Critical couplings of the tail 1/r⁸ with interior 1/r, from Birman–Schwinger traces

In the continuum in three dimensions, H = −∇² − g v(r) (ħ = 1, mass ½), with v(r) = 1/r for r < 1 and v(r) = 1/r⁸ beyond. Bound states with ℓ = 0 appear at couplings g₁ < g₂ < …. Bound the first two from the sums Tₙ = Σⱼ gⱼ⁻ⁿ, then repeat for ℓ = 1 and for ℓ = 2.

Bounds are rounded outwards (lower ones down, upper ones up). Percentages come from the printed numbers.

At zero energy and r < 1 the radial function is f, with f″ + 2f′/r = −g v f and f(0) = 1, and for r > 1 the decaying radial function is h/r, with h″ = −g v h and h(∞) = 1. They match when the Jost function D(g) = f h + (f′h − f h′), at r = 1, vanishes. In f = Σ(−g)ⁿfₙ and h = Σ(−g)ⁿhₙ, each order multiplies by v and then turns r^p into r^(p+2)/((p + 2)(p + 3)) inside, and r^(−p) into r^(2−p)/((p − 2)(p − 1)) outside. With D = Σ(−g)ⁿdₙ:

f₁ = r/2 and h₁ = 1/(42r⁶), so at r = 1, f₁ = 1/2, f₁′ = 1/2, h₁′ = −1/7
d₁ = 1 + 1/6 = 7/6 ≈ 1.166667
f₂ = r²/12 and h₂ = 1/(6552r¹²), so at r = 1, f₂ = 1/12, f₂′ = 1/6, h₂′ = −1/546
d₂ = 1/4 + 2/21 + 1/504 = 25/72 ≈ 0.3472222
f₃ = r³/144 and h₃ = 1/(2240784r¹⁸), so at r = 1, f₃ = 1/144, f₃′ = 1/48, h₃′ = −1/124488
d₃ = 1/36 + 1/56 + 1/936 + 1/117936 = 787/16848 ≈ 0.04671178
d₄ = 27541/7682688, d₅ ≈ 0.0001781326, d₆ ≈ 6.206670×10⁻⁶

Decimals are shown rounded, and later steps use unrounded values. D is the determinant Π(1 − g/gⱼ) of a positive kernel, so T₁ = d₁, T₂ = d₁T₁ − 2d₂, and so on by Newton's identities:

T₂ = 49/36 − 25/36 = 2/3 ≈ 0.66666667
T₃ = 7/9 − 175/432 + 787/5616 = 20/39 ≈ 0.51282051
T₄ = 70/117 − 25/108 + 5509/101088 − 27541/1920672 = 4825/11856 ≈ 0.40696694
T₅ ≈ 0.32458165, T₆ ≈ 0.25910609

Positivity means Tₙ^(−1/n) < g₁ < Tₙ₋₁/Tₙ. By Bonferroni's inequalities, the first zero of D cut off at order n is a lower bound for odd n and an upper one for even n. A validated node count gives 1.25244076 < g₁ < 1.25244077, and brackets give each printed bound's relative error, from the middle of that interval.

n | Tₙ^(−1/n) | Tₙ₋₁/Tₙ | zero at order n
1 | 0.85 (32%) | none | 0.85 (32%)
2 | 1.224 (2.3%) | 1.75 (40%) | none
3 | 1.2493 (0.25%) | 1.300 (3.8%) | 1.236 (1.3%)
4 | 1.25201 (0.034%) | 1.2602 (0.62%) | 1.2536 (0.093%)
5 | 1.252377 (0.0051%) | 1.2539 (0.12%) | 1.252393 (0.0038%)
6 | 1.2524307 (0.00080%) | 1.25270 (0.021%) | 1.2524424 (0.00013%)

Four traces also define a 2×2 Ritz problem, (T₁ − gT₂)(T₃ − gT₄) = (T₂ − gT₃)², or g² − (24583/1540)g + 35568/1925 = 0. Its roots G₁ ≈ 1.256365 and G₂ ≈ 14.707 give g₁ ≤ 1.2564, 2.0 times closer than T₃/T₄, and g₂ ≤ 14.71. Taking G₂⁻⁴ ≈ 0.0000214 out of T₄ raises that trace's bound from 1.252016 to g₁ ≥ 1.252033, which removes 4.0% of its error. Taking G₁⁻² ≈ 0.63353 out of T₂ gives g₂ ≥ 5.49, which is 17% below the node count's g₂ ≈ 6.5785.

For ℓ = 1, the divisors are (p + 2)(p + 5) and (p − 2)(p + 1), and D = f h + (f′h − f h′)/3:
f₁ = r/4 and h₁ = 1/(54r⁶), so at r = 1, f₁ = 1/4, f₁′ = 1/4, h₁′ = −1/9
d₁ = 1/3 + 1/18 = 7/18 ≈ 0.3888889
f₂ = r²/40 and h₂ = 1/(9720r¹²), so at r = 1, f₂ = 1/40, f₂′ = 1/20, h₂′ = −1/810
d₂ = 1/24 + 5/324 + 1/1944 = 14/243 ≈ 0.05761317
f₃ = r³/720 and h₃ = 1/(3674160r¹⁸), so at r = 1, f₃ = 1/720, f₃′ = 1/240, h₃′ = −1/204120
d₃ = 1/360 + 11/6480 + 1/7290 + 1/524880 = 1211/262440 ≈ 0.004614388
d₄ = 44159/188956800
T₂ = 49/324 − 28/243 = 35/972 ≈ 0.03600823
T₃ = 245/17496 − 49/2187 + 1211/87480 = 119/21870 ≈ 0.005441244
T₄ = 833/393660 − 245/118098 + 8477/4723920 − 44159/47239200 = 42571/47239200 ≈ 0.0009011795
Then g² − (1013634/18647)g + 5375160/18647 = 0, so 5.771 ≤ g₁ ≤ 5.96 and, from T₂, 11.3 ≤ g₂ ≤ 48.5.

For ℓ = 2, the divisors are (p + 2)(p + 7) and (p − 2)(p + 3), and D = f h + (f′h − f h′)/5:
f₁ = r/6 and h₁ = 1/(66r⁶), so at r = 1, f₁ = 1/6, f₁′ = 1/6, h₁′ = −1/11
d₁ = 1/5 + 1/30 = 7/30 ≈ 0.2333333
f₂ = r²/84 and h₂ = 1/(13464r¹²), so at r = 1, f₂ = 1/84, f₂′ = 1/42, h₂′ = −1/1122
d₂ = 1/60 + 1/165 + 1/3960 = 91/3960 ≈ 0.02297980
f₃ = r³/2016 and h₃ = 1/(5574096r¹⁸), so at r = 1, f₃ = 1/2016, f₃′ = 1/672, h₃′ = −1/309672
d₃ = 1/1260 + 13/27720 + 1/22440 + 1/1211760 = 317/242352 ≈ 0.001308015
d₄ = 3301/66889152
T₂ = 49/900 − 91/1980 = 7/825 ≈ 0.008484848
T₃ = 49/24750 − 637/118800 + 317/80784 = 38/70125 ≈ 0.0005418895
T₄ = 133/1051875 − 637/3267000 + 2219/7270560 − 3301/16722288 = 334363/8515980000 ≈ 0.00003926301
Then g² − 115.5424g + 1378.559 = 0, so 12.63 ≤ g₁ ≤ 13.52 and, from T₃, 19.4 ≤ g₂ ≤ 102.1.

In these two cases node counts give g₁ ≈ 5.8021 and 12.812, and g₂ ≈ 15.524 and 27.121, so g₂/g₁ goes from 5.25 to 2.68 and 2.12. Bargmann's 1/T₁ now falls short of g₁ by 56% and 67%, and T₂^(−1/2) by 9.2% and 15%. These intervals don't order the second ℓ = 0 level and the first ℓ = 2 level, which the node count puts at g ≈ 6.5785 and 12.812.